Levels of a potential that changes its power, bounded by its classical partition function

In the continuum in three dimensions, H = −∇² + V(r) (ħ = 1, mass ½), with V(r) = 0.5(1 + r²)^(3/4). Bound the lowest level E for ℓ = 0, 1, 2, 3, 4, 6 and 9, from integrals of the Boltzmann factor e^(−tV). Errors, in brackets, are relative to the kinetic energy.

Bounds are rounded outwards (lower ones down, upper ones up). Errors come from the printed numbers, unless stated otherwise.

Dividing out r^ℓ makes each of these levels a ground state in D = 3 + 2ℓ dimensions. There the classical partition function is Z = cJ/t^(D/2), with J = ∫r^(D−1) e^(−tV) dr and c = 2^(1−D)/Γ(D/2). Golden–Thompson gives e^(−tE) ≤ Z for every t (Symanzik's bound). One can instead bound the kinetic energy by the density's entropy (log-Sobolev), and then use Gibbs' variational principle. That raises the bound to E ≥ (D ln(e/2) − ln Z)/t, which is exact for an oscillator. For comparison, Hardy's inequality gives E ≥ min[V + 0.25(D − 2)²/r²]. From above, ψ = e^(−tV/2) has the energy ⟨V⟩ + 0.25t²⟨V′²⟩, where V′ = 0.75r/(1 + r²)^(1/4). Integrals are enclosed in interval arithmetic, and errors are measured from the middle of a validated node count's interval.

For ℓ = 0, D = 3, c = 1/(2√π) and 2.12055 < E < 2.12056, with a kinetic energy near 0.749.
- Hardy's inequality gives the minimum of V + 0.25/r², at r ≈ 0.94, so E ≥ 1.086 (138%).
- Symanzik, at t = 2.6: J ≈ 0.1712 and ln Z ≈ −4.464, so E ≥ 1.716 (54%).
- Log-Sobolev, at t = 2: J ≈ 0.364288, so tE is at least about 0.92056 + 3.31504, and E ≥ 2.1178 (0.37%). Numerically, Gibbs' step causes 77% of the unrounded error.
- The trial state, at t = 2: ⟨V⟩ ≈ 1.37411 and ⟨V′²⟩ ≈ 0.7554205, so E ≤ 2.1296 (1.2%).

The log-Sobolev bound in the other sectors:
ℓ | c | t | J | ln Z | lower
1 | 1/(12√π) | 2.1 | 0.911200 | −5.00511 | 3.1139 (0.32%)
2 | 1/(120√π) | 2.17 | 4.02563 | −6.67872 | 4.0675 (0.27%)
3 | 1/(1680√π) | 2.23 | 25.6305 | −8.36414 | 4.9891 (0.23%)
4 | 1/(30240√π) | 2.3 | 202.286 | −10.16060 | 5.8852 (0.21%)
6 | 1/(17297280√π) | 2.37 | 28489.7 | −13.45280 | 7.6183 (0.16%)
9 | 1/(670442572800√π) | 2.48 | 1.34475×10⁸ | −18.62339 | 10.1077 (0.12%)

The other two lower bounds, the trial state's upper bound, and the true level with its uncertified kinetic energy:
ℓ | Hardy | Symanzik | trial state | E between | ⟨T⟩
1 | 2.16 (80%) | 2.47 (54%) | 3.131 (1.1%) | 3.11772 and 3.11773 | 1.19
2 | 3.16 (56%) | 3.19 (54%) | 4.087 (0.93%) | 4.07191 and 4.07192 | 1.62
3 | 4.12 (43%) | 3.90 (54%) | 5.010 (0.80%) | 4.99380 and 4.99381 | 2.02
4 | 5.04 (35%) | 4.58 (54%) | 5.907 (0.70%) | 5.89018 and 5.89019 | 2.41
6 | 6.81 (26%) | 5.91 (54%) | 7.640 (0.52%) | 7.62346 and 7.62347 | 3.16
9 | 9.34 (18%) | 7.82 (54%) | 10.131 (0.43%) | 10.11293 and 10.11294 | 4.24

Hardy beats Symanzik for ℓ = 3, 4, 6 and 9, but never beats log-Sobolev here.